Weighted clusters for the spin-1/2 J–Q model on the simplex-decorated kagome lattice, J = (1, 1, 1, 1), Q = 5

Spins 1/2 sit on the infinite kagome lattice with every site replaced by a fully connected group of sites, one for each of its bonds. Its 2D cell has twelve sites (A1 to A12), and A6(−1,1) is A6 shifted by (−1,1) cells. Each cell's 24 bonds form four symmetry classes:
class 1, J₁ = 1: A1–A3, A2–A5, A4–A8, A6–A12, A7–A10, A9–A11 (making dimers)
class 2, J₂ = 1: A1–A5, A2–A3, A4–A6, A7–A9, A8–A12, A10–A11 (making dimers)
class 3, J₃ = 1: A1–A2, A3–A5, A4–A12, A6–A8, A7–A11, A9–A10 (making dimers)
class 4, J₄ = 1: A1–A7, A2–A6(−1,1), A3–A4, A5–A9(0,1), A8–A10, A11–A12(−1,0) (making dimers)
H = Σ J Sᵢ·Sⱼ − Q Σ R counts each bond once, with Q = 5 and ħ = 1. Each cell has a term R on the rings A1–A2–A5–A3, A4–A8–A6–A12 and A7–A10–A9–A11. On a ring 1–2–3–4, R = Π₁₂Π₃₄ + Π₁₄Π₂₃, with the singlet projector Πᵢⱼ = 1/4 − Sᵢ·Sⱼ. Bound the ground-state energy per site, e.

Bounds are rounded outwards (lower ones down, upper ones up). Gaps and percentages come from the printed numbers.

Let c₁, c₂, c₃, c₄ be the means of ⟨S·S⟩ over each class and r that of ⟨R⟩ over the rings. Then e = 0.5 c₁ + 0.5 c₂ + 0.5 c₃ + 0.5 c₄ − 1.25 r. One bond has S·S = −3/4, 1/4 at total spin 0, 1, with levels −0.75, 0.25. R lies between 0 and 3/2. Term by term, e ≥ −2 × 0.75 − (1/4) × 7.5 = −3.3750.

Any state bounds e from above. These repeat a unit along the given cell vectors, perhaps with commuting or disjoint gates on top, so that interval arithmetic can evaluate them on the infinite lattice.
optimized unit | repeated by | e ≤
twelve unentangled spins | (1,0) (0,1) | −0.875 + 10⁻⁶
one 12-site cluster | (1,0) (0,1) | −2.2528
two 12-site clusters joined by six 4-site gates | (1,0) (1,−2) | −2.2544

For Anderson's cluster bound, spread one cell's total couplings, 6 for c₁, 6 for c₂, 6 for c₃, 6 for c₄ and −15 for r, over the matching terms in a cluster, to make an operator W. Averaged over its symmetry copies, ⟨W⟩ = 12e in the ground state, so e ≥ λ/12 for its lowest eigenvalue λ. The weights can be tuned, and other terms added with weights that cancel over equivalent places, since neither changes that average. These are five of 48 clusters tried with tuned weights, each the best trade-off of bound and simplicity in its size range:
I, a class-2 bond with its four neighbours: A1, A5, A2, A3, A7, A9(0,1)
II, a tetrahedron with its four neighbours: A1, A2, A3, A5, A4, A7, A9(0,1), A6(−1,1)
III, a class-4 bond with its six neighbours and two further sites: A1, A7, A3, A10, A2, A11, A5, A9, A12(−1,0), A6(−1,1)
IV, a hexagon with its six neighbours: A1, A3, A4, A8, A10, A7, A2, A5, A6, A9, A11, A12
V, a tetrahedron with its four neighbours and eight further sites: A1, A2, A3, A5, A4, A7, A9(0,1), A6(−1,1), A8, A10, A11(0,1), A12(−1,1), A11, A12, A10(0,1), A8(−1,1)

The table has certified lower bounds on e, with the number of free weights in brackets. The gap is from a row's best bound to the best trial state's energy, relative to 2.0982, that state's depth below the infinite-temperature energy −0.15625.
cluster | sites | bonds by class | equal weights | tuned weights | added pair terms | added four-site terms | gap | seconds
I | 6 | 2+2+2+2 | −2.2632 | −2.2618 (1) | none free | none free | 0.35% | <0.1
II | 8 | 2+2+2+4 | −2.2618 | none free | none free | none free | 0.35% | <0.1
III | 10 | 4+4+4+3 | −2.2637 | −2.2592 (4) | −2.2589 (7) | −2.2588 (25) | 0.21% | 0.2
IV | 12 | 6+6+6+3 | −2.2620 | −2.2586 (1) | none free | none free | 0.20% | 0.3
V | 16 | 6+6+6+6 | −2.3777 | −2.2564 (4) | −2.2562 (11) | not run | 0.086% | 17
On V, tuned weights close 98% of the gap from −2.3777 and added pair terms 0.16%.

Number the sites of I from 1 to 6. Each row's terms share its weight evenly.
for | terms | equal weight | mean in a ground state of that W | tuned weight
c₁ | 1–4, 2–3 | 6 | −0.498 | 6
c₂ | 1–2 | 3 | 0.248 | −19.19
c₂ | 3–4 | 3 | 0.250 | 25.19
c₃ | 1–3, 2–4 | 6 | −0.498 | 6
c₄ | 1–5, 2–6 | 6 | −0.055 | 6
r | 1–3–2–4 | −15 | 1.490 | −15
For total Sᶻ = 0, 1, 2, 3, W's lowest levels are −27.1407, −27.1407, −22.1900, 6.0000. With these rounded weights, interval Cholesky factorization proves W ≥ −27.1407, so e ≥ −2.2618.

The best lower bound is the table's entry for V with added pair terms, whose certificate isn't printed. So −2.2562 ≤ e ≤ −2.2544. Diagonalizing 12 sites with periods (1,0) (0,1) gives an uncertified −2.2566, which the lower bound rules out for the infinite lattice.

Retuning cluster IV, without added terms, at other values of Q gives these bounds, beside some of its uncertified means:
Q | e ≥ | r
2 | −1.1447 | 1.47
3 | −1.5137 | 1.48
4 | −1.8855 | 1.49
6 | −2.6322 | 1.50
7 | −3.0062 | 1.50
9 | −3.7549 | 1.50
Used as a trial state at another Q, the original ground state has energy e + (−0.25 r)(Q − 5), which can't be below that row's bound. Since e ≤ −2.2544, Q = 3 gives r ≥ (−1.5137 + 2.2544)/0.5 ≥ 1.481.